Quantum Max Cut on a 3-regular graph with 10 vertices and 15 edges, with weights

On 10 qubits, hᵢⱼ = (1 − SWAPᵢⱼ)/2 projects on a singlet. Bound the top eigenvalue λ of Σ w hᵢⱼ over the 15 edges:
w = 3 on 1–9, 2–6, 6–7, 8–9
w = 2 on 1–2, 3–4
w = 1 on 1–3, 2–3, 4–5, 4–10, 5–6, 5–8, 7–8, 7–10, 9–10

Bounds are rounded outwards (lower ones down, upper ones up). Percentages come from the printed bounds, and the share of λ that the matching achieves is rounded down.

Any state's score bounds λ from below. A maximum cut, {1,4,6,8,10} | {2,3,5,7,9}, misses 2–3, 4–10, and scores 23/2 as a product state. Singlets on the matching 1–2, 3–4, 6–7, 8–9 leave 1/4 on the other edges, and score 10 + 15/4 = 13.75.

From above, a star of d edges has Σh ≤ (d+1)/2, so the positive parts of 2⟨h⟩ − 1 form a fractional matching. Its dual, yᵢ + yⱼ ≥ w with y = 2 on {4,6,9} and 1 on {1,2,7,8} (0 elsewhere), gives λ ≤ (25 + 10)/2 = 17.5.

Squares of Hermitian operators are nonnegative, and expand by h² = h and {hᵢⱼ, hᵢₖ} = (hᵢⱼ + hᵢₖ − hⱼₖ)/2. Images are under (1 2)(5 10)(6 9)(7 8).
  (7 − 4(h₁,₂ + h₁,₉) − 2h₁,₃)² = 49 − 28(h₁,₂ + h₁,₉) − 16h₁,₃ − 4(h₂,₃ + h₃,₉) − 8h₂,₉, weight 8, 2 images
  (9 − 7h₃,₄ − 3(h₄,₅ + h₄,₁₀))² = 81 − 56h₃,₄ − 30(h₄,₅ + h₄,₁₀) − 10.5(h₃,₅ + h₃,₁₀) − 4.5h₅,₁₀, weight 10
  (8 − 5(h₅,₈ + h₈,₉) − 2h₇,₈)² = 64 − 37.5(h₅,₈ + h₈,₉) − 18h₇,₈ − 5(h₅,₇ + h₇,₉) − 12.5h₅,₉, weight 8, 2 images
  (5 − 3(h₁,₉ + h₈,₉) − h₉,₁₀)² = 25 − 15(h₁,₉ + h₈,₉) − 6h₉,₁₀ − 4.5h₁,₈ − 1.5(h₁,₁₀ + h₈,₁₀), weight 15, 2 images
  (8 − 5h₁,₉ − 4h₈,₉ − 2h₉,₁₀)² = 64 − 40h₁,₉ − 34h₈,₉ − 19h₉,₁₀ − 10h₁,₈ − 5h₁,₁₀ − 4h₈,₁₀, weight 11, 2 images
  (3 − 2(h₁,₂ + h₁,₃ + h₂,₃))² = 9 − 6(h₁,₂ + h₁,₃ + h₂,₃), weight 24
The weighted sum is ≥ 0, with constant 2×8×49 + 10×81 + 2×8×64 + 2×15×25 + 2×11×64 + 24×9 = 4992. Dropping non-edges, each coefficient of −h should reach 300w:
  1–2: 2×8×28 + 24×6 = 592, short by 8
  1–3, 2–3: 8×16 + 8×4 + 24×6 = 304
  1–9, 2–6: 8×28 + 15×15 + 11×40 = 889, short by 11 each
  3–4: 10×56 = 560, short by 40
  4–5, 4–10: 10×30 = 300
  5–6, 9–10: 15×6 + 11×19 = 299, short by 1 each
  5–8, 7–10: 8×37.5 = 300
  6–7, 8–9: 8×37.5 + 15×15 + 11×34 = 899, short by 1 each
  7–8: 2×8×18 = 288, short by 12
Since h ≤ 1, λ ≤ (4992 + 86)/300 < 16.9267.

Diagonalization certifies 15.90554 ≤ λ ≤ 15.90555. Measured from the lower end, the stars are 10% off and these squares 6.4%. At level k of a hierarchy, a semidefinite program finds the best sum of squares of degree-k polynomials in Paulis or swaps:
  Pauli level 1 (25 moments): λ ≤ 22.4952, 41% off
  swap level 1 (351 moments): λ ≤ 16.0925, 1.2% off
  Pauli level 2 (351 moments, 0.2 s): λ ≤ 15.9448, 0.25% off
  swap level 1 plus products of two edges (1289 moments, 2 s): λ ≤ 15.90555, <0.001% off

Uncertified ⟨h⟩ at swap level 1 (in brackets, the top eigenstate), for one edge of each symmetry class: 0.65 (0.62) on 1–2, 0.36 (0.31) on 1–3, 0.72 (0.72) on 1–9, 0.90 (0.96) on 3–4, 0.42 (0.34) on 4–5, 0.51 (0.51) on 5–6, 0.71 (0.71) on 5–8, 0.70 (0.70) on 6–7, 0.51 (0.49) on 7–8. The relaxation puts 12.010 on the 36 pairs within {1…9}, where a total spin ≥ 1/2 allows (9 − 1)(9 + 3)/8 = 12. That constraint with its symmetry images gives 16.0915, closing 1% of the gap.

Total spin 5 scores 0. For each lower total spin S, the top eigenvalue, and its bound from swap level 1 with ⟨hS²⟩ = S(S+1)⟨h⟩ imposed:
  S = 4, irrep [9,1], dimension 10 − 1 = 9: x/2 ≈ 5.749, where x⁴ − 24x³ + 189x² − 571x + 583 = 0; bound 5.750
  S = 3, irrep [8,2], dimension 45 − 10 = 35: 10.745; bound 10.881
  S = 2, irrep [7,3], dimension 120 − 45 = 75: 13.706; bound 13.950
  S = 1, irrep [6,4], dimension 210 − 120 = 90: 15.451; bound 15.671
  S = 0, irrep [5,5], dimension 252 − 210 = 42: 15.906; bound 16.071
Only S = 0 has a bound reaching λ.

By the printed squares alone, the matching achieves 13.75/16.9267 ≥ 81.2% of λ.